The scattering length of the finite-range potential r²(1 − r) in the s wave, bounded by its Born series

In the continuum in three dimensions, H = −∇² + g v(r) (ħ = 1, mass ½), with v(r) = r²(1 − r) for r < 1 and v = 0 beyond. At zero energy and ℓ = 0 the radial function R approaches 1 − a/r. How tightly do N Born terms confine a at g = 150 and g = −18, and what changes with ℓ = 1?

Bounds are rounded outwards (lower ones down, upper ones up), as is the limit on the eigenvalues x, but coefficients in formulas go to the nearest. Percentages, except shares of μ, come from the printed numbers.

Expand R = Σ(−g)ⁿfₙ from the free solution f₀ = 1. Later orders are bounded and solve −fₙ₊₁″ − 2fₙ₊₁′/r = v fₙ with fₙ₊₁′(1) = −fₙ₊₁(1). Then a = m₀g − m₁g² + m₂g³ − …, with mₙ = fₙ₊₁(1).

v f₀ = r² − r³
f₁ = 1/20 − r⁴/20 + r⁵/30
m₀ = 1/30 ≈ 0.03333333
v f₁ = r²/20 − r³/20 − r⁶/20 + r⁷/12 − r⁸/30
f₂ = 47/21600 − r⁴/400 + r⁵/600 + r⁸/1440 − r⁹/1080 + r¹⁰/3300
m₁ = 7/4950 ≈ 0.001414141
v f₂ = 47r²/21600 − 47r³/21600 − r⁶/400 + r⁷/240 − r⁸/600 + r¹⁰/1440 − 7r¹¹/4320 + 73r¹²/59400 − r¹³/3300
f₃ = 13463/144144000 − 47r⁴/432000 + 47r⁵/648000 + r⁸/28800 − r⁹/21600 + r¹⁰/66000 − r¹²/224640 + r¹³/112320 − 73r¹⁴/12474000 + r¹⁵/792000
m₂ = 1871/30888000 ≈ 0.00006057369
m₃ ≈ 2.596391×10⁻⁶, m₄ ≈ 1.112959×10⁻⁷, m₅ ≈ 4.770788×10⁻⁹

These are moments of a positive measure μ on the eigenvalues x of the Birman–Schwinger kernel K = √v (−∇²)⁻¹ √v, and a = ∫ g dμ/(1 + gx). Here Tr K = 1/20 = 0.05, which exceeds each x, so 0 < x < 1/20. For g > −20, Jensen's inequality for dμ shows that (g/30)/(1 + 7g/165) is below a for repulsion and above it for attraction. For x dμ it gives a ≤ g/30 − (7g²/4950)/(1 + 1871g/43680). For (1 − 20x)dμ, whose mean is (m₁ − 20m₂)/(m₀ − 20m₁) = 313/7800, it gives a ≥ (65g/2541)/(1 + 313g/7800) + (197g/25410)/(1 + g/20). With m₀m₂ − m₁² = 197/10193040000, m₀m₃ − m₁m₂ ≈ 8.8659×10⁻¹⁰ and m₁m₃ − m₂² ≈ 2.4920×10⁻¹², the two-point Gauss rule sharpens the first formula to (g/30 + 0.000114978g²)/(1 + 0.0458736g + 0.000128942g²). Decimals are shown rounded, while these formulas, the Born sums and the bounds use unrounded ones. The tables use such rules for N moments, fixing nodes at the ends of the range as needed (Radau, Lobatto), and gaps are relative to a as found by direct integration.

At g = 150 the series diverges, its radius being below m₀/m₁ ≈ 23.57:
N | Born sum | lower | upper | gap
1 | 5.000 | 0.588 | 5.00 | 627%
2 | −26.82 | 0.679 | 1.257 | 82%
3 | 177.6 | 0.683 | 0.715 | 4.5%
4 | −1137 | 0.70365 | 0.7129 | 1.3%
5 | 7315 | 0.70370 | 0.704048 | 0.049%
6 | −47030 | 0.7040005 | 0.704042 | 0.0059%
Direct integration (uncertified) gives 0.7040019, so the upper bound has 96% of the slack at N = 4. The hard sphere's a ≤ 1 beats the upper bound up to N = 2.

At g = −18 the sector has no bound state, since 18 < 20:
N | Born sum | lower | upper | gap
1 | −0.6000 | −6.00 | −0.60 | 207%
2 | −1.058 | −5.19 | −2.538 | 102%
3 | −1.411 | −3.06 | −2.6009 | 18%
4 | −1.684 | −2.636 | −2.604677 | 1.2%
5 | −1.894 | −2.60493 | −2.60470241 | 0.0087%
Direct integration (uncertified) gives −2.60470286, so the four-term sum misses by 35% and the Gauss rule by 0.00099%.

With ℓ = 1, R approaches r − a/r², R/r = Σ(−g)ⁿfₙ, f₀ = 1 and −fₙ₊₁″ − 4fₙ₊₁′/r = v fₙ with fₙ₊₁′(1) = −3fₙ₊₁(1):
v f₀ = r² − r³
f₁ = 1/60 − r⁴/28 + r⁵/40
m₀ = 1/168 ≈ 0.005952381
v f₁ = r²/60 − r³/60 − r⁶/28 + 17r⁷/280 − r⁸/40
f₂ = 31/151200 − r⁴/1680 + r⁵/2400 + r⁸/2464 − 17r⁹/30240 + r¹⁰/5200
m₁ = 1/16016 ≈ 0.00006243756
m₂ = 89/128648520, m₃ ≈ 7.735631×10⁻⁹
Now Tr K = 1/60 ≈ 0.016667 and Tr K² = 1/7560 ≈ 0.00013228, so 0 < x < 1/86. For g > −86, 0.00102993g/(1 + 757g/149940) + 0.00492245g/(1 + g/86) ≤ a ≤ g/168 − (g²/16016)/(1 + 178g/16065). At g = 150 that is 0.3569 ≤ a ≤ 0.3652, around the integrated 0.36131, a gap of 2.3% instead of 4.5%. The Gauss rule (g/168 + 0.0000148831g²)/(1 + 0.0129899g + 0.0000200337g²) gives a ≥ 0.36117. Numerically, the largest x is 1/89.24 instead of 1/23.33, and its share of μ 92% instead of 99%.